The spinless Salpeter equation for two massless quarks in the Cornell potential

In the continuum in three dimensions (ħ = c = 1, r in GeV⁻¹), H = 2|p| + V(r), with V = −0.6/r + 0.15r. Bound the lowest level E for ℓ = 0, 1 and 2. Gaps are relative to the kinetic energy.

Bounds are rounded outwards (lower ones down, upper ones up); bounds from φ may have an extra margin. Gaps and other percentages come from the printed numbers.

Two local substitutes for the root give lower bounds. One is Herbst's inequality, which in the sector ℓ is |p| ≥ C/r with C = 2Γ(ℓ/2 + 1)²/Γ(ℓ/2 + ½)². The other uses that the square root is operator monotone: for any φ(r), p² ≥ M = φ′ + (2ℓ + 2)φ/r − φ², so H ≥ V + 2√M if M ≥ 0. From above, the root lies below each tangent (p² + μ²)/(2μ), which gives a Schrödinger operator, and Ritz's method can take it exactly in momentum space. All bounds are proved in interval arithmetic. Brackets show the gap to the best bound on the other side.

For ℓ = 0, where the kinetic energy is about 0.769 (uncertified):
- With C = 2/π, V + 2C/r ≥ 0.6355, with its minimum at r ≈ 2.1, so E ≥ 0.635 (47%).
- φ = 0.5/r gives M = 0.25/r² and E ≥ 0.489 (65%), tightest at r ≈ 1.6.
- φ = 0.14/r + 0.8r/(4 + r²) gives M = 0.1204/r² + 2.176/(4 + r²) − 2.24r²/(4 + r²)² and E ≥ 0.745 (32%), tightest at r ≈ 3.1.
- φ = 0.2/r + 0.79r/(4 + r²) − 0.15r e^(−r) gives M = 0.16/r² + 2.054/(4 + r²) − 0.39e^(−r) + 0.15r e^(−r) − 2.2041r²/(4 + r²)² + 0.237r²e^(−r)/(4 + r²) − 0.0225r²e^(−2r) and E ≥ 0.775 (28%), tightest at r ≈ 0.53 and 2.9.
- The best φ solves a Klein–Gordon problem: a validated node count shows p² ≥ max(0.841 − V, 0)²/4, so E ≥ 0.841 (20%).
- The tangent μ = 0.38 adds 0.38 to the level of p²/0.38 + V, at most 0.7049, so E ≤ 1.085 (32%).
- The radial function e^(−0.45r) has ⟨V⟩ ≈ 0.2300 and ⟨p²⟩ = 0.2025, so Jensen's inequality would put its kinetic term below 0.9000. Its momentum density, ∝ p²/(p² + 0.2025)⁴, gives about 0.7639, so E ≤ 0.994 (20%).
- Polynomials of 4, 6 and 8 terms times e^(−r) give E ≤ 0.99860, 0.99327 and 0.99264 (1.2 s).
So 0.841 ≤ E ≤ 0.99264, a gap of 20%. The last Ritz step gained 0.42% of that.

For ℓ = 1, where the kinetic energy is about 0.894 (uncertified):
- With C = π/2, V + 2C/r ≥ 1.2348, with its minimum at r ≈ 4.1, so E ≥ 1.234 (30%).
- φ = 1.5/r gives M = 2.25/r² and E ≥ 1.199 (34%), tightest at r ≈ 4.0.
- φ = 0.13/r + 2.86r/(25 + r²) gives M = 0.3731/r² + 13.5564/(25 + r²) − 13.8996r²/(25 + r²)² and E ≥ 1.390 (12%), tightest at r ≈ 4.3.
- φ = 1.3/r + 6r/(25 + r²) − 5/(5 + r) gives M = 2.21/r² − 7/(r(5 + r)) + 14.4/(25 + r²) − 20/(5 + r)² + 60r/((5 + r)(25 + r²)) − 48r²/(25 + r²)² and E ≥ 1.419 (9.1%), tightest at r ≈ 2.0 and 5.3.
- The best φ gives E ≥ 1.459 (4.6%).
- The tangent μ = 0.45 adds 0.45 to the level of p²/0.45 + V, at most 1.1095, so E ≤ 1.560 (11%).
- The radial function r e^(−0.5r) has ⟨V⟩ = 3/5 ≈ 0.6000 and ⟨p²⟩ = 0.25, so Jensen's inequality would put its kinetic term below 1.0000. Its momentum density, ∝ p⁴/(p² + 0.25)⁶, gives about 0.9054, so E ≤ 1.506 (5.3%).
- Polynomials of 4, 6 and 8 terms times r e^(−0.5r) give E ≤ 1.50008, 1.50005 and 1.50001 (1.3 s).
So 1.459 ≤ E ≤ 1.50001, a gap of 4.6%. The last Ritz step gained under 0.1% of that.

For ℓ = 2, where the kinetic energy is about 1.04 (uncertified):
- With C = 8/π, V + 2C/r ≥ 1.641, with its minimum at r ≈ 5.5, so E ≥ 1.64 (21%).
- φ = 2.5/r gives M = 6.25/r² and E ≥ 1.62 (23%), tightest at r ≈ 5.4.
- φ = 4/r − 4.4e^(−0.5r) gives M = 4/r² + 8.8e^(−0.5r)/r + 2.2e^(−0.5r) − 19.36e^(−r) and E ≥ 1.783 (7.6%), tightest at r ≈ 2.2 and 6.7.
- φ = 4.9/r − 8.3e^(−0.5r) + 4.4r e^(−r) gives M = 0.49/r² + 31.54e^(−0.5r)/r + 4.15e^(−0.5r) − 81.21e^(−r) − 4.4r e^(−r) + 73.04r e^(−1.5r) − 19.36r²e^(−2r) and E ≥ 1.816 (4.4%), tightest at r ≈ 3.6 and 7.5.
- The best φ gives E ≥ 1.842 (1.9%).
- The tangent μ = 0.53 adds 0.53 to the level of p²/0.53 + V, at most 1.3801, so E ≤ 1.911 (6.6%).
- The radial function r² e^(−0.56r) has ⟨V⟩ ≈ 0.8255 and ⟨p²⟩ = 0.3136, so Jensen's inequality would put its kinetic term below 1.1200. Its momentum density, ∝ p⁶/(p² + 0.3136)⁸, gives about 1.0430, so E ≤ 1.869 (2.6%).
- Polynomials of 4, 6 and 8 terms times r² e^(−0.6r) give E ≤ 1.86170, 1.86161 and 1.86160 (1.5 s).
So 1.842 ≤ E ≤ 1.86160, a gap of 1.9%. The last Ritz step gained under 0.1% of that.

The step from ℓ = 0 to ℓ = 1 is therefore between 0.46 and 0.66 GeV.